A one-dimensional cluster A₂B₂ with contact forces

The real line holds two bosons A of mass 2 and two bosons B of mass 9. H = Σpᵢ²/2mᵢ + Σgᵢⱼδ(xᵢ − xⱼ) over six pairs (ħ = 1), where g(AA) = 1, g(AB) = −1 and g(BB) = −4. Is A₂B₂ stable, and where is the bottom E of its spectrum?

Decimal bounds, including those on the margin of stability, are rounded outwards (lower ones down, upper ones up). Percentages come from the printed bounds.

A pair of reduced mass μ has the cusp exp(−κ|x|), with κ = −μg: κ(AA) = −1 × 1 = −1, κ(AB) = 1 × 18/11 = 18/11 and κ(BB) = 4 × 9/2 = 18. So AB is bound at −½ × 18/11 × 1 = −9/11 and B₂ is bound at −½ × 18 × 4 = −36.

Hall–Post: the internal kinetic energy is the sum of the pairs' relative ones with weights (mᵢ + mⱼ)/22, and each weight divides that pair's energy. Dropping the AA repulsion leaves E ≥ −4 × (9/11)/(1/2) − 36/(9/11) = −556/11 ≥ −50.5455.

Barta: E is at least the least Hψ/ψ of any positive ψ. The product ψ of the six cusps cancels every δ, and decays in each gap at the rate a = Σκ of the pairs spanning it. With vᵢ = −∂ᵢ ln ψ/mᵢ, the four orderings up to reflection have
ordering | a | v | Hψ/ψ = −Σ½mv² | probability, rounded to sum to 1
AABB | 25/11, 72/11, 234/11 | −25/22, −47/22, −18/11, 26/11 | −625/484 − 2209/484 − 1458/121 − 3042/121 = −947/22 | 0.3507
ABAB | 25/11, 223/11, 234/11 | −25/22, −2, −1/2, 26/11 | −625/484 − 18 − 1/4 − 3042/121 = −983/22 | 0.1132
ABBA | 25/11, 223/11, 25/11 | −25/22, −2, 2, 25/22 | −625/484 − 18 − 18 − 625/484 = −9337/242 | 0.5300
BAAB | 234/11, 223/11, 234/11 | −26/11, 1/2, −1/2, 26/11 | −3042/121 − 1/4 − 1/4 − 3042/121 = −12289/242 | 0.0061
The least value, in BAAB, proves E ≥ −12289/242 ≥ −50.7810. The probabilities go as 1/Πa, halved for ABBA and BAAB with no separate mirror image, and averaging with their unrounded values gives E ≤ −40.9123.

The v need not be a gradient. Squaring ∂ᵢ + mᵢvᵢ proves E ≥ −max Σ½mv² whenever the separation speeds of two neighbours, before and after their exchange, add up to at least −2g: −2 for AA, 2 for AB and 8 for BB. The optimum rounds to this, with v reversed and negated in mirror images.
ordering | v | Σ½mv²
AABB | −0.89, −1.89, −1.69, 2.31 | 41.2291
ABAB | −1.3, −1.93, −0.13, 2.25 | 41.2502
ABBA | −1.62, −2, 2, 1.62 | 41.2488
BAAB | −2.13, 0.5, −0.5, 2.13 | 41.3321
In AABB, for instance, AA has 2 × (−1) = −2, AB has 0.2 + 1.8 = 2 with ABAB and BB has 2 × 4 = 8. Hence E ≥ −41.3321.

For an upper bound, let the rate in a gap depend freely on the two groups that it separates: a = 2.7 for A–AB₂, 21 for B–A₂B, 6.4 for A₂–B₂ and 20.7 for AB–AB.
ordering | probability | v | Σ½mv² | contacts Σga
AABB | 0.3950 | −1.35, −1.85, −73/45, 7/3 | 41.59 | 2.7 − 6.4 − 84 = −87.7
ABAB | 0.1221 | −1.35, −2, −0.15, 7/3 | 44.35 | −2.7 − 20.7 − 21 = −44.4
ABBA | 0.4750 | −1.35, −2, 2, 1.35 | 39.65 | −2.7 − 82.8 − 2.7 = −88.2
BAAB | 0.0079 | −7/3, 0.15, −0.15, 7/3 | 49.05 | −21 + 20.7 − 21 = −21.3
The unrounded entries give E ≤ −41.0675, and sums of 3, 8 and 24 such functions, with identical particles told apart and then symmetrized, give −41.1088, −41.1201 and −41.1266 (1.2 s).

Against E ≤ −41.1266, relative gaps are 23% for Hall–Post, 23% for Barta and 0.28% for the unrounded v, whose bound is −41.2407 (10 ms). Dropping the AA repulsion lowers that to −42.589. Uncertified, the optimum's multipliers (and the trial state) give probability 0.402 (0.447) to ABBA, 0.461 (0.419) to AABB and 0.129 (0.126) to ABAB, the trial state's three likeliest orderings, while ⟨δ⟩ is 0.98 (1.17) for AA, 2.75 (2.75) for AB and 18.11 (18.11) for BB.

The same bound on the fragments gives thresholds of at least −39.2858 for A + AB₂, −36 for A₂ + B₂, −18/11 for AB + AB and at least −1.2174 for B + A₂B. So A₂B₂ is stable, by at least 1.8408, or about 4.5% of |E|.